Blume–Capel model on the hexagonal diamond lattice, with J₁, J₁′, J₂ and D

The infinite hexagonal diamond lattice has sites (1,0,−1), (0,0,0), (0,0,3), (1,0,4), repeated with periods (1,1,0), (−1,2,0) and (0,0,8), with metric R² = 8x² + 8xy + 8y² + z². Each site has a spin S = 0 or ±1, and H = Σ J SᵢSⱼ + Σ D Sᵢ², counting each pair once, with couplings labelled by symmetry class.

class | R² | example | pairs per site
1 | 9 | (1,0,−1) to (0,0,0), Δz = ±1 | 3/2
1′ | 9 | (0,0,0) to (0,0,3), Δz = ±3 | 1/2
2 | 24 | (0,0,0) to (1,1,0), Δz = 0 | 3

Bound the ground-state energy per site, E₀, for (J₁, J₁′, J₂, D) = (3, 2, 1, 1), (4, 2, 1, 4) and (−6, 3, 3, 4).

With spatial averages Q = ⟨S²⟩ and C = ⟨SᵢSⱼ⟩, the energy per site is E = (3/2)J₁C₁ + (1/2)J₁′C₁′ + 3J₂C₂ + DQ. An inequality that holds in every state of a small cluster can be averaged over all the cluster's symmetry images. That makes it a linear constraint on these moments in any configuration, periodic or not. Below, a, b, c, … are the values on a cluster's sites, in order, and brackets give the classes of their pairs. Each step adds a constraint that the last optimum violates, and minimizes E again. The steps were picked from a wider search, with the final certificate known.

For (3, 2, 1, 1), E = Q + (9/2)C₁ + C₁′ + 3C₂. Term by term, E ≥ −17/2 at the moments (Q, C₁, C₁′, C₂) = (0, −1, −1, −1).
On the pair a (0,0,0), b (0,0,3) [in class 1′], a² + b² + 2ab ≥ 0 in all 3² states, so L₁ = Q + C₁′ ≥ 0. It was −1 at the last optimum; now linear programming gives E ≥ −15/2 at (0, −1, 0, −1).
On (0,0,0), (1,1,0) [in class 2], a² + b² + 2ab ≥ 0 in all 3² states, so L₂ = Q + C₂ ≥ 0. It was −1, but (1, −1, −1, −1) still reaches −15/2.
On the triangle a (1,0,−1), b (0,0,0), c (1,1,0) [ab, ac in class 1; bc in 2], ab + ac + bc ≥ −1 in all 3³ states, so L₃ = 1 + 2C₁ + C₂ ≥ 0. It was −2; now E ≥ −3 at (1, 0, −1, −1).
On (2,−1,0), (0,0,0), (1,1,0) [all pairs in class 2], ab + ac + bc ≥ −1 in all 3³ states, so L₄ = 1 + 3C₂ ≥ 0. It was −2; now E ≥ −5/2 at (1/3, −1/3, −1/3, −1/3).
The certificate is E + 5/2 = L₁ + (9/4)L₃ + (1/4)L₄, in which no term is negative. From above, a search of periodic cells suggests S = −1 where x − y + 3z ≡ 0, 1 mod 6; otherwise S = +1 (8-site cell). Per cell SᵢSⱼ sums to −4 over 12, −4 over 4 and −8 over 24 pairs, and the moments are (1, −1/3, −1, −1/3), so E₀ = −5/2.
Relative to the ordering energy (a uniformly random configuration’s energy minus this one’s), 2/3 + 5/2 = 19/6, the gap went 189%, 158%, 158%, 16%, 0, and dropping one constraint reopens it to 24% (L₁), 95% (L₃) or 16% (L₄). The simpler choice of S = −1 where z ≡ 0 mod 2; otherwise S = +1 (4-site cell) has moments (1, −1, −1, 1), so the certificate's nonzero term is L₄ = 4, and it lies (1/4)·4 = 1 above the lower bound.

For (4, 2, 1, 4), E = 4Q + 6C₁ + C₁′ + 3C₂. With L₁ to L₄, E ≥ −3 at (0, −1, 0, 1).
On (1,0,−1), (0,0,0) [in class 1], a² + b² + 2ab ≥ 0 in all 3² states, so L₅ = Q + C₁ ≥ 0. It was −1; now E ≥ −2 at (1/3, −1/3, −1/3, −1/3).
On the tetrahedron a (1,0,−1), b (2,−1,0), c (0,0,0), d (1,1,0), add these lines, whose means follow the arrows:
  2a² + b² + c² + d² → 5Q
  3(ab + ac + ad) → 9C₁
  2(bc + bd + cd) → 6C₂
Over 3⁴ states the least sum is 0, so L₆ = 5Q + 9C₁ + 6C₂ ≥ 0. It was −10/3; now E ≥ −3/4 at (3/4, −3/4, −3/4, 1/2).
On the sites of L₆, add:
  6a² + b² + c² + d² → 9Q
  5(ab + ac + ad) → 15C₁
  2(bc + bd + cd) → 6C₂
Over 3⁴ states the least sum is 0, so L₇ = 3Q + 5C₁ + 2C₂ ≥ 0. It was −1/2; now E ≥ −3/7 at (6/7, −4/7, −6/7, 1/7).
On the tetrahedron a (1,0,−1), b (2,−1,0), c (0,0,0), d (1,1,0) [ab, ac, ad in 1; bc, bd, cd in 2], 2a² + 2ab + 2ac + 2ad + bc + bd + cd ≥ −1 in all 3⁴ states, so L₈ = 1 + 2Q + 6C₁ + 3C₂ ≥ 0. It was −2/7; now E ≥ −1/3 at (2/3, −4/9, −2/3, 1/9).
The certificate is E + 1/3 = L₁ + (1/6)L₆ + (1/2)L₇ + (1/3)L₈. Take S = −1 where x + y + 3z ≡ 0, 1 mod 6; S = +1 for 3, 4; otherwise S = 0 (24-site cell). Per cell SᵢSⱼ sums to −16 over 36, −8 over 12 and 8 over 72 pairs, which matches the optimum, so E₀ = −1/3.
Relative to the ordering energy, 8/3 + 1/3 = 3, the gap went 89%, 56%, 14%, 3.2%, 0, and dropping one constraint reopens it to 22% (L₁), 5.6% (L₆), 5.6% (L₇) or 3.2% (L₈). For general couplings the multipliers are J₁′/2 on L₁, (16J₂ + 2D − 5J₁ − J₁′)/12 on L₆, (J₁ − J₁′ − 8J₂ + 2D)/4 on L₇ and (2J₁ + J₁′ − J₂ − 2D)/3 on L₈. Varying J₂ alone, the proof holds for 7/8 ≤ J₂ ≤ 5/4. Below 7/8 the structure is beaten by S = −1 where z ≡ 0 mod 2; otherwise S = +1 (4-site cell), with moments (1, −1, −1, 1). Above 5/4 it is beaten by S = −1 where x − y + 3z ≡ 0, 1 mod 6; otherwise S = +1 (8-site cell), with moments (1, −1/3, −1, −1/3).

For (−6, 3, 3, 4), E = 4Q − 9C₁ + (3/2)C₁′ + 9C₂. With L₁ to L₈, E ≥ −67/6 at (1/3, 1, −1/3, −1/3).
On the sites of L₅, the integer N = b−a has ⟨N⟩ = 0 and ⟨N²⟩ = 2Q − 2C₁, so N(N−1) ≥ 0 gives L₉ = Q − C₁ ≥ 0. It was −2/3; now E ≥ −19/2 at (1, 1, −1, −1/3).
On the sites of L₃, (2a−b−c)(2a−b−c−1) ≥ 0 gives L₁₀ = 3Q − 4C₁ + C₂ ≥ 0. It was −4/3; now E ≥ −13/2 at (1, 2/3, −1, −1/3).
On the sites of L₃, −ab − ac + bc ≥ −1 in all 3³ states, so L₁₁ = 1 − 2C₁ + C₂ ≥ 0. It was −2/3; now E ≥ −83/18 at (5/9, 1/3, −5/9, −1/3).
On the sites of L₃, 2a² + b² + c² − 3ab − 3ac + 2bc ≥ 0 in all 3³ states, so L₁₂ = 2Q − 3C₁ + C₂ ≥ 0. It was −2/9; now E ≥ −13/3 at (2/3, 1/3, −2/3, −1/3).
On the sites of L₈, b² + c² + d² − ab − ac − ad + 2bc + 2bd + 2cd ≥ 0 in all 3⁴ states, so L₁₃ = Q − C₁ + 2C₂ ≥ 0. It was −1/3; now E ≥ −7/2 at (1, 1/3, −1, −1/3).
The certificate is E + 7/2 = L₁ + 3L₁₁ + 3L₁₃ + (1/2)(1 + C₁′). Take S = −1 where x + y + z ≡ 0 mod 2; otherwise S = +1 (8-site cell). Per cell SᵢSⱼ sums to 4 over 12, −4 over 4 and −8 over 24 pairs, which matches the optimum, so E₀ = −7/2.
Relative to the ordering energy, 8/3 + 7/2 = 37/6, the gap went 124%, 97%, 49%, 18%, 14%, 0, and dropping one constraint reopens it to 4.6% (L₁), 19% (L₁₁) or 14% (L₁₃). As C₂ = −1/3 − (2/3)L₁ − (1/3)L₁₁ + (2/3)L₁₃ + (2/3)(1 + C₁′), any configuration within ε of E₀ has −1/3 − (2/3)ε ≤ C₂ ≤ −1/3 + (4/3)ε.

The searches whose results were kept took 0.09 s, with candidate clusters and inequalities already listed.